Anticommutation bounds for the Γ model on a 10-site fragment of the square lattice

With Pauli matrices X, Y, Z on 10 sites, H is the sum of
−YᵢZⱼ − ZᵢYⱼ on i–j = 2–5, 3–4, 6–9, 7–8
−XᵢZⱼ − ZᵢXⱼ on i–j = 1–2, 4–5, 6–7, 9–10
−XᵢYⱼ − YᵢXⱼ on i–j = 3–6, 4–7, 5–8
Bound its lowest eigenvalue E₀.

Bounds, including those on the stars' eigenvalues, are rounded outwards (lower ones down, upper ones up). Percentages come from the printed bounds.

The 22 terms alone give E₀ ≥ −22×1 = −22. If strings P anticommute in pairs, (Σ cP)² = Σ c². Split H into such groups, and add up their minima:
  −Y₂Z₅ − Z₄X₅ − Y₅X₈ ≥ −√3
  −Z₂Y₅ − Z₁X₂ ≥ −√2
  −Y₃Z₄ − X₄Z₅ − Y₄X₇ ≥ −√3
  −Z₃Y₄ − Y₃X₆ ≥ −√2
  −Y₆Z₉ − X₉Z₁₀ ≥ −√2
  −Z₆Y₉ − X₆Z₇ − X₃Y₆ ≥ −√3
  −Y₇Z₈ − X₅Y₈ ≥ −√2
  −Z₇Y₈ − Z₆X₇ − X₄Y₇ ≥ −√3
  −X₁Z₂ ≥ −1
  −Z₉X₁₀ ≥ −1
So E₀ ≥ −4×√3 − 4×√2 − 2×1 ≥ −14.586.

Halving some terms between two groups does better:
  −0.5Y₂Z₅ − X₁Z₂ ≥ −√1.25
  −0.5Y₂Z₅ − Z₁X₂ ≥ −√1.25
  −Z₂Y₅ − X₄Z₅ − X₅Y₈ ≥ −√3
  −Y₃Z₄ − X₃Y₆ ≥ −√2
  −Z₃Y₄ − Z₄X₅ − X₄Y₇ ≥ −√3
  −Y₆Z₉ − Z₆X₇ − Y₃X₆ ≥ −√3
  −0.5Z₆Y₉ − X₉Z₁₀ ≥ −√1.25
  −0.5Z₆Y₉ − Z₉X₁₀ ≥ −√1.25
  −Y₇Z₈ − X₆Z₇ − Y₄X₇ ≥ −√3
  −Z₇Y₈ − Y₅X₈ ≥ −√2
So E₀ ≥ −4×√1.25 − 4×√3 − 2×√2 ≥ −14.229.

Or split H into stars, each with half of each of one site's bonds. Their lowest eigenvalues are at least −1 for {1,10}, −1.367 for {2,3,8,9} and −1.708 for {4,5,6,7}, so E₀ ≥ −14.3.

From above, take a stabilizer state with Y₃Z₄ = Z₇Y₈ = X₁Z₂ = Z₁X₂ = Z₄X₅ = X₆Z₇ = X₉Z₁₀ = Z₉X₁₀ = Y₃X₆ = +1. Then X₅Y₈ = Y₃Z₄·Z₇Y₈·Z₄X₅·X₆Z₇·Y₃X₆ = +1. The other 12 terms average 0, as each anticommutes with one of these (Y₂Z₅ with X₁Z₂, Z₂Y₅ with Z₁X₂, Z₃Y₄ with Z₄X₅, Y₆Z₉ with X₆Z₇, Z₆Y₉ with X₆Z₇, Y₇Z₈ with X₆Z₇, X₄Z₅ with Y₃Z₄, Z₆X₇ with Z₇Y₈, …). So E₀ ≤ −10×1 = −10.

Diagonalization certifies −13.11084 ≤ E₀ ≤ −13.11083. Relative to that upper bound, the groups are 8.5% off, the stars 9.1% and the stabilizer state 24%. A moment bound minimizes ⟨H⟩ requiring only ⟨O†O⟩ ≥ 0, for O in the span of 1 and:
  the 30 single Paulis (70 moments after symmetry): no gain over −22
  the 22 terms, knowing only which anticommute (Lovász): E₀ ≥ −14.125, 7.7% off
  the terms, with their true products (108 moments): E₀ ≥ −14.125, 7.7% off
  + all strings on a site or bond (471 moments, 0.1 s): E₀ ≥ −13.345, 1.8% off
  + products of touching terms (875 moments, 0.6 s): E₀ ≥ −13.140, 0.22% off
  + products of any two terms (2359 moments, 11 s): E₀ ≥ −13.11127, 0.0034% off

Uncertified means of each type of term:
term | Lovász | last relaxation | a ground state
YZ | 0.587 | 0.436 | 0.436
ZY | 0.587 | 0.436 | 0.436
XZ | 0.695 | 0.714 | 0.714
ZX | 0.695 | 0.714 | 0.714
XY | 0.645 | 0.652 | 0.652
YX | 0.645 | 0.652 | 0.652